OHe⁹⁺ at a bond length of 0.4, lowest π state: finding a lower bound with a short, complete proof

An electron moves around two fixed nuclei on the z axis: A, of charge 8, at z = −0.2, and B, of charge 2, at z = 0.2. Its distances are a from A and b from B. E is the lowest level with angular momentum 1 about the z axis. In atomic units, without the constant Coulomb energy between A and B,
  H = −∇²/2 + V, with V = −8/a − 2/b.
A large variational calculation gives a computed E, which guides the searches but is not used in the proofs. The task is to prove a lower bound without a basis set, and to find an upper bound.

Use the prolate spheroidal coordinates λ = 5(a + b)/2 and μ = 5(a − b)/2, and let p = λ² − μ², so that λ ≥ 1, −1 ≤ μ ≤ 1 and V = 30μ/p − 50λ/p. The lowest state is unique and has no nodes beyond those that its symmetry forces, so it is χ times a function of λ and μ, where χ = x + iy. As ∇²χ = 0, ∇²(χf) = χΔf, where Δf = ∇²f + 2∇χ·∇f/χ. Then
  |∇λ|² = 25(λ² − 1)/p, |∇μ|² = 25(1 − μ²)/p, ∇λ·∇μ = 0, Δλ = 100λ/p, Δμ = −100μ/p.

The local energy of φ = χ exp(−S) is
  W = Hφ/φ = V + ΔS/2 − |∇S|²/2.
For any state ψ of this form, integration by parts gives ⟨ψ|H − W|ψ⟩ = ∫|∇ψ − ψ∇φ/φ|²/2 ≥ 0, so E ≥ inf W (Barta's inequality). Here S must be finite inside the region. It may have cusps, but no kink across a surface, which would add a delta function to W. To be checked by hand, the proof must be short, so allow at most 15 terms in the numerator of W minus a constant, as one fraction in λ and μ. Limits are for ε → 0⁺. Proved bounds are rounded outwards, the window comes from the printed bounds, and its percentage is rounded up.

A beam search adds simple terms to S one at a time, within that limit, with constants sized from the variational calculation. At each step it keeps up to three forms of S, judged by their gap to the computed E and the length of the numerator, and in all it tries about 10. The steps below retrace the winning form, and show in hindsight that all but the last fall short of the final bound. Each new term is compared with others that are picked afterwards, from those that do clearly worse, or from the best few of those that are too long for the search.

Start with S = αλ + βμ, for which
  W = −25α²(λ² − 1)/(2p) − 25β²(1 − μ²)/(2p) + 50(α − 1)λ/p + 10(3 − 5β)μ/p.
A search over simple configurations finds a few that bound inf W from above.
  At λ = 1, μ = ε − 1 (at A), εW tends to C₁ = 25α + 25β − 40, which must not be negative.
  At λ = 3, μ = 1 (on the axis, 0.40 from B), W is W₁ = −25α²/2 + 75α/4 − 25β/4 − 15.
So inf W ≤ W₁ + C₁/4 = −25α²/2 + 25α − 25 = −25/2 − 25(α − 1)²/2. Whatever the coefficients, that is at most −12.5.

Some candidates for a term γf, with all the coefficients optimized (computed):
  f | terms in the numerator | best γ | inf W
  ln(3 − μ²) | 13 | 0.15 | −11.51
  ln(0.5 + μ²) | 13 | −0.061 | −11.70
  λ/(2 + λ) | 17 | no gain (meaning under about 1% of what is left to gain)
  ln(λ² + μ²) | 19 | no gain
The winning form has f = ln(3 − μ²), for which Δf = (50(5μ² − 1)/(3 − μ²) + 100(μ⁴ − μ²)/(3 − μ²)²)/p, so that S = αλ + βμ + γ ln(3 − μ²).
The optimum has α ≈ 0.931, β ≈ 0.624 and γ ≈ 0.151. To leave room to round the coefficients, aim for E ≥ −11.53.

Round the coefficients to fractions one at a time, optimizing the rest again. Repeat with larger denominators, and keep the shortest proof found. With S = 0.93λ + 0.624μ + 0.15 ln(3 − μ²),
  p(V + 11.53) = 11.53λ² − 50λ + 30μ − 11.53μ²
  pΔS/2 = 46.5λ − 31.2μ − 3.75(1 − μ²)/(3 − μ²) + 15μ²/(3 − μ²) − 7.5μ²(1 − μ²)/(3 − μ²)²
  p|∇S|²/2 = 10.81125(λ² − 1) + 12.5(1 − μ²)(0.624 − 0.3μ/(3 − μ²))²
The variables separate, as p(W + 11.53) = F + G with
  F = 10.81125 − 3.5λ + 0.71875λ²
  G = −1.2μ − 11.53μ² − 3.75(1 − μ²)/(3 − μ²) + 15μ²/(3 − μ²) − 7.5μ²(1 − μ²)/(3 − μ²)² − 12.5(1 − μ²)(0.624 − 0.3μ/(3 − μ²))²
Numerically, F is lowest near λ = 2.44, at 6.550, and G near μ = 0.68, at −6.484. As p > 0, it is enough to prove F ≥ 6.5 and G ≥ −6.5.
Clearing the denominators of F,
  N = 800(F − 6.5) = 3449 − 2800λ + 575λ²
Put λ = 1 + w, with w ≥ 0. Then
  N = 1224 − 1650w + 575w²
Rounding each coefficient down gives N ≥ 5Q, where
  Q = 244 − 330w + 115w²
    Its terms come closest to cancelling near w = 1.5, so try simple squares, including some that are small there, and choose among them by linear programming:
    = 10(3 − 2w)² + 3(10 − 7w)²/2 + 4 + 3w²/2
Clearing the denominators of G,
  M = 5000(6.5 + G)(3 − μ²)² = 17226 + 16200μ − 91935μ² − 57600μ³ + 157423μ⁴ + 17400μ⁵ − 33314μ⁶
Put μ = 1 − 2v, with 0 ≤ v ≤ 1. Then
  M = 25400 − 352676v + 1416372v² − 638496v³ − 4084592v⁴ + 5839488v⁵ − 2132096v⁶
    Its terms come closest to cancelling near v = 0.75, so try simple squares, including some that are small there, and choose among them by linear programming:
    = 265v(9 − 69v + 76v²)² + 2(1 − v²)(1000 + 183v)(3 − 22v + 24v²)² + 274(1 − v²)(9 − 69v + 76v²)²/3 + 400v²(1 − v)⁴(5 + 527v) + 2 + v + 1430v² + 433v³ + 1058v⁴/3 + 1176v⁵ + 6448v⁶/3 + 16v⁷
In the final forms, every term is a product of squares and of factors that are nonnegative in the allowed ranges, so W ≥ −11.53 everywhere, and E ≥ −11.53.

For an upper bound, try ψ = χP exp(−S), with S = αλ and P a polynomial. With the parameters optimized (computed), a constant polynomial gives −10.710.
For one more term in it, 10 candidates are tried. The best, and a few of those that do clearly worse, would give:
  μ⁴: −10.716
  μ: −11.307
  λ²: −10.712
Keep μ.
The other nine are tried for the next term, and are listed in the same way:
  λμ²: −11.349
  λ³: −11.307
  μ²: −11.358
  λμ: −11.307
  μ³: −11.307
Keep μ².

Take S = 12λ/13 and P = 8 − 5μ + 2μ². By the variational principle E ≤ ⟨WP² + |∇P|²/2⟩/⟨P²⟩, where ⟨X⟩ is the mean of X with weight |χ|² exp(−2S). Here
  W = V + ΔS/2 − |∇S|²/2 = 10(180 − 65λ + 507μ − 180λ²)/(169p)
  P² = 64 − 80μ + 57μ² − 20μ³ + 4μ⁴
  |∇P|²/2 = 25(25 − 40μ − 9μ² + 40μ³ − 16μ⁴)/(2p)
The volume element times |χ|² is proportional to (1 − μ²)(λ² − 1)(λ² − μ²), with μ from −1 to 1 and λ from 1 to ∞. Every integrand is then a polynomial times exp(−kλ), and the integrals Aₙ of λⁿ exp(−kλ) obey Aₙ = A₀ + nAₙ₋₁/k.
With the exact means, ⟨P²⟩ ≈ 75.2665 and ⟨WP² + |∇P|²/2⟩ ≈ −854.848, which proves E ≤ −11.357.

Together, −11.53 ≤ E ≤ −11.357, a window of 0.173. The continuum for this symmetry starts at 0, so the state is bound, and the window is at most 1.6% of its binding energy.